3 fermions (2 up, 1 down) with Coulomb and harmonic forces in 3D

In the 3D continuum (ħ = 1), 3 fermions (2 up, 1 down) have H = Σ pᵢ²/2 + Σ (−1/rᵢⱼ + 2rᵢⱼ²), with 3 pairs. Bound the lowest energy E at zero total momentum.

Final and intermediate bounds are rounded outwards (lower ones down, upper ones up), with their coefficients rounded in the safe direction. Gaps come from the printed numbers.

1. Hall and Post's identity. At zero total momentum Σ pᵢ² = Σ (pᵢ − pⱼ)²/3, so H is 2/3 of a sum over pairs of h = −∇² − 3/(2r) + 3r². Total spin at least 1/2 makes at least 3·3·1/8 + 3/8 = 3/2 of the 3 pairs triplets on average, and those are odd in r. Odd levels lie higher, so that least number is the worst case.

2. A Coulomb envelope. Positive powers of r are convex in 1/r, so they lie above their tangents, and −∇² − g/r ≥ −g²/(2ℓ + 2)² at angular momentum ℓ.
Touching at r = 0.64, h ≥ −∇² + 3.6864 − 3.072864/r ≥ 3.6864 − 3.072864²/4 ≥ 1.3257 for even pairs.
Touching at r = 1, h ≥ −∇² + 9 − 7.5/r ≥ 9 − 7.5²/16 ≥ 5.4843 for odd pairs.
So E ≥ 1.3257 + 5.4843 = 6.81.

3. Local energies. If φu > 0 and Q = r(h − ε)(φu)/φ ≥ 0, then h ≥ ε at that angular momentum, by Barta's inequality. The polynomial u is the series solution of Q = 0, cut off and rounded down.
Even pairs are lowest at ℓ = 0.
ε = 2.56, φ = exp(−0.79r − 0.69r²): Q = −ru″ − (2 − 1.58r − 2.76r²)u′ + (0.08 + 0.9559r − 2.1804r² + 1.0956r³)u.
Then u = 1 + 0.04r gives Q ≥ 1.02r − 2.04r² + r³ + 0.0438r⁴ ≥ r(r − 0.960)²(1.084 + 0.0438r), term by term.
ε = 2.73, φ = exp(−1.4r − 0.69r²): Q = −ru″ − (2 − 2.8r − 2.76r²)u′ + (1.3 − 0.55r − 3.864r² + 1.0956r³)u.
Then u = 1 + 0.65r + 0.352r² gives Q ≥ 0.003r + 0.0013r² + 0.3334r³ − 0.6480r⁴ + 0.3856r⁵ ≥ 0, as 0.6480² ≤ 4·0.3334·0.3856.
ε = 2.750, φ = exp(−1.5r − 0.69r²): Q = −ru″ − (2 − 3r − 2.76r²)u′ + (1.5 − 0.86r − 4.14r² + 1.0956r³)u.
Then u = 1 + 0.75r + 0.419r² + 0.0356r³ gives Q ≥ 0.001r + 0.0003r² + 0.3169r³ − 0.6489r⁴ + 0.3116r⁵ + 0.03900r⁶ ≥ r³(r − 0.90)²(0.381 + 0.03900r), term by term.
Odd pairs are lowest at ℓ = 1.
ε = 6.97, φ = r·exp(−0.89r − 0.69r²): Q = −ru″ − (4 − 1.78r − 2.76r²)u′ + (2.06 − 0.8621r − 2.4564r² + 1.0956r³)u.
Then u = 1 + 0.515r gives Q ≥ 1.115r − 1.479r² − 0.1695r³ + 0.5642r⁴ ≥ r(r − 1.041)²(1.0051 + 0.5642r), term by term.
ε = 7.06, φ = r·exp(−1.3r − 0.69r²): Q = −ru″ − (4 − 2.6r − 2.76r²)u′ + (3.7 − 1.85r − 3.588r² + 1.0956r³)u.
Then u = 1 + 0.925r + 0.397r² gives Q ≥ 0.0075r + 0.7870r² − 0.7664r³ − 0.4111r⁴ + 0.4349r⁵ ≥ r²(r − 1.15)²(0.5891 + 0.4349r), term by term.
ε = 7.09, φ = r·exp(−1.6r − 0.69r²): Q = −ru″ − (4 − 3.2r − 2.76r²)u′ + (4.9 − 2.75r − 4.416r² + 1.0956r³)u.
Then u = 1 + 1.22r + 0.713r² + 0.202r³ gives Q ≥ 0.02 + 0.002r + 0.0171r² + 0.6120r³ − 0.6950r⁴ − 0.1109r⁵ + 0.2213r⁶ ≥ r³(r − 1.204)²(0.42199 + 0.2213r), term by term.
The first polynomials give E ≥ 2.56 + 6.97 = 9.53, and the last E ≥ 2.750 + 7.09 = 9.84.

4. A trial state. Fill the unit oscillator's orbitals, labelled by Cartesian quanta: (0,0,0) (1,0,0) for spin up; (0,0,0) for spin down. The pair distribution follows from the form factors ⟨a|e^(ik·r)|b⟩, quoted without e^(−x/2), where x = k²/2. Each mode contributes the Laguerre polynomial Lₙ(y) on the diagonal, and the squared modulus (m!/n!)y^(n−m)[Lₘ^(n−m)(y)]² between m < n quanta, with y half the square of that component of k. The squared form factors between different orbitals average to x/3 for (0,0,0)(1,0,0).
Averaged over directions, the square of the diagonal form factors' sum is 9 − 2x + x²/5.
Exchange removes the sum of all squared moduli, 2 + x²/5 (spin up) and 1 (spin down).
Halving the rest, Σ⟨e^(ik·rᵢⱼ)⟩ = (3 − x)e^(−x). By Fourier transformation, xʲe^(−x) adds to ⟨rˢ⟩ the Gaussian's value times (−s/2)(1 − s/2)…(j − 1 − s/2).
In Σ⟨1/rᵢⱼ⟩ the powers of x count as 1, 1/2 times √(2/π), which gives (3 − 1/2)·√(2/π) ≥ 1.9947.
In Σ⟨rᵢⱼ²⟩ the powers of x count as 1, −1 times 3, which gives (3 + 1)·3 = 12.
No particle can lose a quantum, so the centre of mass is in its ground state, and the relative motion has the oscillator energy 1 + 3 = 4, half of it kinetic.

5. The upper bound. Stretching that state by t gives ⟨H⟩ ≤ 2/t² − 1.9947/t + 24t². At t = 0.5, E ≤ 10.011.

Result: 9.84 ≤ E ≤ 10.011. Relative to the trial state's kinetic energy, 2/0.5² = 8.00, the gaps are 40.0% (Coulomb envelope), 6.0% (first polynomial) and 2.1% (last polynomial). The pair's numerical solution, which guided each ε, would give 9.904 (uncertified).

Second case. 3 fermions (2 up, 1 down) have H = Σ pᵢ²/2 + Σ (−1/rᵢⱼ + 8rᵢⱼ²), with 3 pairs.

1. Hall and Post's identity. At zero total momentum Σ pᵢ² = Σ (pᵢ − pⱼ)²/3, so H is 2/3 of a sum over pairs of h = −∇² − 3/(2r) + 12r². Total spin at least 1/2 makes at least 3·3·1/8 + 3/8 = 3/2 of the 3 pairs triplets on average, and those are odd in r.

2. A Coulomb envelope.
Touching at r = 0.48, h ≥ −∇² + 8.2944 − 4.154208/r ≥ 8.2944 − 4.154208²/4 ≥ 3.980 for even pairs.
Touching at r = 0.73, h ≥ −∇² + 19.1844 − 10.836408/r ≥ 19.1844 − 10.836408²/16 ≥ 11.845 for odd pairs.
So E ≥ 3.980 + 11.845 ≥ 15.82.

3. Local energies.
Even pairs are lowest at ℓ = 0.
ε = 6.6, φ = exp(−1.1r − 1.3r²): Q = −ru″ − (2 − 2.2r − 5.2r²)u′ + (0.7 − 0.01r − 5.72r² + 5.24r³)u.
Then u = 1 + 0.35r gives Q ≥ r − 3.91r² + 3.23r³ + 1.83r⁴ ≥ r(r − 0.45)²(4.87 + 1.83r), term by term.
ε = 6.92, φ = exp(−2r − 1.3r²): Q = −ru″ − (2 − 4r − 5.2r²)u′ + (2.5 − 3.12r − 10.4r² + 5.24r³)u.
Then u = 1 + 1.25r + 0.834r² gives Q ≥ 0.001r + 0.957r² − 1.689r³ − 2.124r⁴ + 4.370r⁵ ≥ r²(r − 0.56)²(2.77 + 4.370r), term by term.
ε = 7.00, φ = exp(−2.5r − 1.3r²): Q = −ru″ − (2 − 5r − 5.2r²)u′ + (3.5 − 5.45r − 13r² + 5.24r³)u.
Then u = 1 + 1.75r + 1.57r² + 0.646r³ gives Q ≥ 0.005r + 0.0055r² + 2.212r³ − 4.684r⁴ − 0.1712r⁵ + 3.385r⁶ ≥ r³(r − 0.697)²(4.547 + 3.385r), term by term.
Odd pairs are lowest at ℓ = 1.
ε = 14.7, φ = r·exp(−1.3r − 1.3r²): Q = −ru″ − (4 − 2.6r − 5.2r²)u′ + (3.7 − 3.39r − 6.76r² + 5.24r³)u.
Then u = 1 + 0.925r gives Q ≥ 2.437r − 5.086r² − 1.013r³ + 4.847r⁴ ≥ r(r − 0.666)²(5.443 + 4.847r), term by term.
ε = 14.96, φ = r·exp(−2r − 1.3r²): Q = −ru″ − (4 − 4r − 5.2r²)u′ + (6.5 − 5.96r − 10.4r² + 5.24r³)u.
Then u = 1 + 1.625r + 1.110r² gives Q ≥ 0.0025r + 4.46r² − 6.7316r³ − 3.029r⁴ + 5.8164r⁵ ≥ r²(r − 0.82)²(6.50 + 5.8164r), term by term.
ε = 15.05, φ = r·exp(−2.5r − 1.3r²): Q = −ru″ − (4 − 5r − 5.2r²)u′ + (8.5 − 8.3r − 13r² + 5.24r³)u.
Then u = 1 + 2.12r + 2.03r² + 0.999r³ gives Q ≥ 0.02 + 0.02r + 0.001r² + 5.419r³ − 7.989r⁴ − 2.350r⁵ + 5.234r⁶ ≥ r³(r − 0.88)²(6.86 + 5.234r), term by term.
The first polynomials give E ≥ 6.6 + 14.7 = 21.3, and the last E ≥ 7.00 + 15.05 = 22.05.

4. A trial state. As in the last case.

5. The upper bound. Stretching that state by t gives ⟨H⟩ ≤ 2/t² − 1.9947/t + 96t². At t = 0.36, E ≤ 22.34.

Result: 22.05 ≤ E ≤ 22.34. Relative to the trial state's kinetic energy, 2/0.36² ≈ 15.4, the gaps are 42.3% (Coulomb envelope), 6.8% (first polynomial) and 1.9% (last polynomial). The pair's numerical solution would give 22.23 (uncertified).